The Neumann gap of a polyomino of 19 squares

· · · A · ·
B C D E F ·
G H I J K L
M · N O P Q
R · S · · ·

With ∂ψ/∂n = 0 on the boundary of these 19 unit squares, the continuum −∇² has λ₁ = 0. Bound λ₂. Refine the bounds with high-order elements.

Bounds are rounded outwards (lower ones down, upper ones up). Widths come from the printed bounds.

Let m be the mean of ψ on a square. Over adjacent pairs, Σ(m − m′)² ≤ ∫|∇ψ|², and the variance within the squares is at most ∫|∇ψ|²/π². Adding the variances between and within them gives 1/λ₂ ≤ 1/a + 1/π², where a is the gap of the squares' graph Laplacian.

Dropping BG, CH, EJ, FK, JO, KP and LQ leaves a tree. Join every pair of squares by its path. By Cauchy–Schwarz, 19/a is at most the largest total length of the paths through one link.

link | smaller side | sizes | each side's summed distances to it | total length
DI | ABCDEF | 6, 13 | 8, 28 | 6×13 + 13×8 + 6×28 = 350
IN | NOPQS | 5, 14 | 7, 30 | 5×14 + 14×7 + 5×30 = 318
HI | GHMR | 4, 15 | 6, 32 | 4×15 + 15×6 + 4×32 = 278
GH | GMR | 3, 16 | 3, 47 | 3×16 + 16×3 + 3×47 = 237
NO | OPQ | 3, 16 | 3, 45 | 3×16 + 16×3 + 3×45 = 231
DE | AEF | 3, 16 | 2, 44 | 3×16 + 16×2 + 3×44 = 212
IJ | JKL | 3, 16 | 3, 36 | 3×16 + 16×3 + 3×36 = 204
GM | MR | 2, 17 | 1, 63 | 2×17 + 17×1 + 2×63 = 177
OP | PQ | 2, 17 | 1, 61 | 2×17 + 17×1 + 2×61 = 173
JK | KL | 2, 17 | 1, 52 | 2×17 + 17×1 + 2×52 = 155
CD | BC | 2, 17 | 1, 46 | 2×17 + 17×1 + 2×46 = 143
MR | R | 1, 18 | 0, 80 | 18 + 80 = 98
PQ | Q | 1, 18 | 0, 78 | 18 + 78 = 96
KL | L | 1, 18 | 0, 69 | 18 + 69 = 87
BC | B | 1, 18 | 0, 63 | 18 + 63 = 81
AE | A | 1, 18 | 0, 61 | 18 + 61 = 79
EF | F | 1, 18 | 0, 61 | 18 + 61 = 79
NS | S | 1, 18 | 0, 50 | 18 + 50 = 68

So a ≥ 19/350 and λ₂ ≥ 0.0539. The full Laplacian has the diagonal (1, 2, 3, 3, 4, 2, 3, 3, 4, 4, 4, 2, 2, 3, 3, 3, 2, 1, 1). With 0.164 taken off it, the pivots are 0.836, 1.84, 2.29, 2.40, 2.22, 1.39, 2.13, 1.52, 2.19, 2.36, 2.19, 1.38, 0.802, 1.77, 0.503, −4.95, 2.69, 0.036, 0.022. Only P's is negative, so a > 0.164 and λ₂ ≥ 0.161. From above, try a bilinear ψ with these corner values:

  ·   ·   ·  −5  −5   ·   ·
 10   8   3  −3  −6  −8   ·
 12   9   3  −3  −7  −9 −11
 16  13   1  −4  −7 −10 −11
 21  21  −4  −5  −8 −10 −11
 23  23  −5  −5   ·   ·   ·

Summed from A to S, ∫|∇ψ|² = (24 + 52 + 184 + 216 + 76 + 30 + 150 + 528 + 196 + 76 + 40 + 16 + 276 + 124 + 60 + 40 + 6 + 24 + 4)/6 = 1061/3, ∫ψ² = (822 + 3448 + 1282 + 108 + 850 + 2040 + 5700 + 1776 + 118 + 1030 + 2470 + 3790 + 11478 + 382 + 1326 + 2776 + 3972 + 17436 + 814)/36 = 30809/18 and ∫ψ = −1/4. Without its mean, ψ gives λ₂ ≤ 0.207. On triangles of diameter h, Crouzeix–Raviart elements with Liu's correction, and conforming linear ones, give these lower and upper bounds:

h | edges | lower | upper | width/upper | time
1 | 127 | 0.174 | 0.208 | 16% | 7 ms
1/2 | 482 | 0.183 | 0.197 | 7.1% | 10 ms
1/4 | 1876 | 0.1871 | 0.1922 | 2.7% | 30 ms
1/8 | 7400 | 0.1886 | 0.1906 | 1.0% | 0.2 s (also bounding λ₃ to λ₆)

The finest mesh also proves λ₃ ≥ ρ = 0.532. For a normalized trial state u of energy Λ < ρ and a field σ with div σ = −Λu and σ·n = 0 on the walls, let η² = ∫|σ − ∇u|². Lehmann–Goerisch gives 1/λ₂ ≤ 1/Λ + ρη²/(Λ²(ρ − Λ)).

degree | triangles | η² | lower | upper Λ | width/upper | time
2 | 76 | 0.0038 | 0.1865 | 0.19231 | 3.0% | 10 ms
3 | 220, graded | 4.9×10⁻⁵ | 0.189565 | 0.189642 | 0.041% | 20 ms
4 | 364, graded | 1.4×10⁻⁶ | 0.1896052 | 0.1896074 | 0.0012% | 50 ms